Effective mass along ∇x from the ground state's density, in a body-centred tetragonal lattice with space group I4₁/a

In the infinite continuum, H = −∇² + (∇²√ρ)/√ρ has ground state √ρ, where

ρ = 1 + 0.4 C₁ − 0.4 C₂
C₁ = cos x cos z + sin y sin z
C₂ = sin(2x + y) sin z − cos(x − 2y) cos z

The coordinates are the phases of the reciprocal basis vectors, in which ∇² = ∂x² + ∂y² + 0.75∂z². For small k along ∇x the lowest band is φ|k|². Bound φ = m/m*, which is also a mean-field condensate's superfluid fraction at this density.

Bounds are rounded outwards (lower ones down, upper ones up). Percentages come from the printed numbers.

For periodic u, the state √ρ exp(iκ(x + u)) has energy κ²J, where J = ⟨ρ|∇(x + u)|²⟩ is a mean over the cell. The best u is exact to order κ², so φ = min J. Subdividing the cell proves 0.18 ≤ ρ ≤ 1.82, so φ ≥ 0.18. By Cauchy–Schwarz, any conserved current also gives a lower bound. A uniform one gives φ ≥ 1/⟨1/ρ⟩ ≥ 0.79, and straight streamlines (Leggett) the mean of each line's harmonic mean, φ ≥ 0.85. At fixed x, ρ averages to 1, so no u(x) improves on φ ≤ 1.

Any u has a residual r = ∇·ρ∇(x + u), and correcting it would lower J by exactly ⟨r (−∇·ρ∇)⁻¹ r⟩. Replacing ρ there by its extremes puts the minimum between J − R/0.18 and J − R/1.82, where R = ⟨r (−∇²)⁻¹ r⟩. These 21 waves are needed, with −∇²f = tf:

wave | t | mean square
f₁ = sin x cos z | 1.75 | 1/4
f₂ = cos(2x + y) sin z | 5.75 | 1/4
f₃ = sin(x − 2y) cos z | 5.75 | 1/4
f₄ = sin 2x | 4 | 1/2
f₅ = sin 2y | 4 | 1/2
f₆ = cos(x + y) sin 2z | 5 | 1/4
f₇ = cos(x − y) sin 2z | 5 | 1/4
f₈ = sin 2x cos 2z | 7 | 1/4
f₉ = sin 2y cos 2z | 7 | 1/4
f₁₀ = sin(2x + 2y) | 8 | 1/2
f₁₁ = sin(2x − 2y) | 8 | 1/2
f₁₂ = sin(2x + 2y) cos 2z | 11 | 1/4
f₁₃ = sin(2x − 2y) cos 2z | 11 | 1/4
f₁₄ = cos(3x + y) sin 2z | 13 | 1/4
f₁₅ = cos(3x − y) sin 2z | 13 | 1/4
f₁₆ = cos(x + 3y) sin 2z | 13 | 1/4
f₁₇ = cos(x − 3y) sin 2z | 13 | 1/4
f₁₈ = sin(4x + 2y) | 20 | 1/2
f₁₉ = sin(2x − 4y) | 20 | 1/2
f₂₀ = sin(4x + 2y) cos 2z | 23 | 1/4
f₂₁ = sin(2x − 4y) cos 2z | 23 | 1/4

∇x·∇C₁ = −f₁ and ∇x·∇C₂ = 2 f₂ + f₃. So u = 0 has r = −0.4 f₁ − 0.8 f₂ − 0.4 f₃ and R = 0.4²×(1/4)/1.75 + 0.8²×(1/4)/5.75 + 0.4²×(1/4)/5.75 ≈ 0.05764, giving 0.679 ≤ φ ≤ 0.969, which gains nothing from below. Next vary u in f₁, f₂ and f₃.

−∇·(C₁∇f₁) = (1/2) f₄ − (5/8) f₆ + (5/8) f₇ + (7/8) f₈
−∇·(C₂∇f₁) = (1/8) f₆ − (3/8) f₉ − (1/2) f₁₁ − (7/8) f₁₃ − (9/8) f₁₄
−∇·(C₁∇f₂) = −f₄ + (9/8) f₆ + (11/8) f₈ + (3/2) f₁₀ − (15/8) f₁₂ + (17/8) f₁₄
−∇·(C₂∇f₂) = −(13/8) f₁₅ − (13/8) f₁₆ + (5/2) f₁₈ − (23/8) f₂₀
−∇·(C₁∇f₃) = −f₅ − (9/8) f₇ − (11/8) f₉ + (3/2) f₁₁ + (15/8) f₁₃ + (17/8) f₁₇
−∇·(C₂∇f₃) = −(13/8) f₁₅ + (13/8) f₁₆ − (5/2) f₁₉ − (23/8) f₂₁

With coefficients c₁, c₂ and c₃, J = 1 + 0.2 c₁ + 0.4 c₂ + 0.2 c₃ + 0.4375 c₁² + 1.4375 c₂² + 1.4375 c₃². Near its minimum, u = −0.23 f₁ − 0.14 f₂ − 0.07 f₃ has J ≈ 0.9424 and
r = 0.0025 f₁ + 0.005 f₂ + 0.0025 f₃ − 0.01 f₄ − 0.028 f₅ − 0.006 f₆ + 0.026 f₇ + 0.1575 f₈ − 0.004 f₉ + 0.084 f₁₀ + 0.088 f₁₁ − 0.105 f₁₂ + 0.133 f₁₃ + 0.2225 f₁₄ + 0.1365 f₁₅ + 0.0455 f₁₆ + 0.0595 f₁₇ − 0.14 f₁₈ + 0.07 f₁₉ + 0.161 f₂₀ + 0.0805 f₂₁.
Then R ≈ 0.00500 (its largest parts being 19% from f₁₄, 18% from f₈ and 9.8% from f₁₈), so 0.914 ≤ φ ≤ 0.940. The best u has the symmetry of ∇x·∇ρ, and all such waves up to a cutoff give:

symmetrized waves in u | J ≤ | φ ≥ | φ ≤ | width/(1 − φ) | time
10 with t ≤ 5.75 | 0.943 | 0.915 | 0.940 | 39% | 1 ms
24 with t ≤ 11.75 | 0.940 | 0.924 | 0.939 | 23% | 1 ms
58 with t ≤ 20 | 0.9371 | 0.9325 | 0.9367 | 6.6% | 6 ms
128 with t ≤ 35.75 | 0.93612 | 0.93540 | 0.93605 | 1.0% | 9 ms
292 with t ≤ 61.75 | 0.935947 | 0.935839 | 0.935936 | 0.15% | 16 ms
444 with t ≤ 81.75 | 0.935928 | 0.935885 | 0.935924 | 0.061% | 31 ms

So 1.068462 ≤ m*/m ≤ 1.068508. Second order in ρ − 1 gives 1 − 0.05764, which is provably too high, by about 10% of 1 − φ. Along ∇z, φ lies in [0.9500, 0.9501], so that direction is lighter.

Changing the modulation gives:

ρ | second order | certified φ
1 + 0.2 C₁ − 0.2 C₂ | 0.9856 | [0.9852, 0.9853]
1 − 0.4 C₂ | 0.9652 | [0.9637, 0.9638]
1 + 0.4 C₁ | 0.9771 | [0.9762, 0.9763]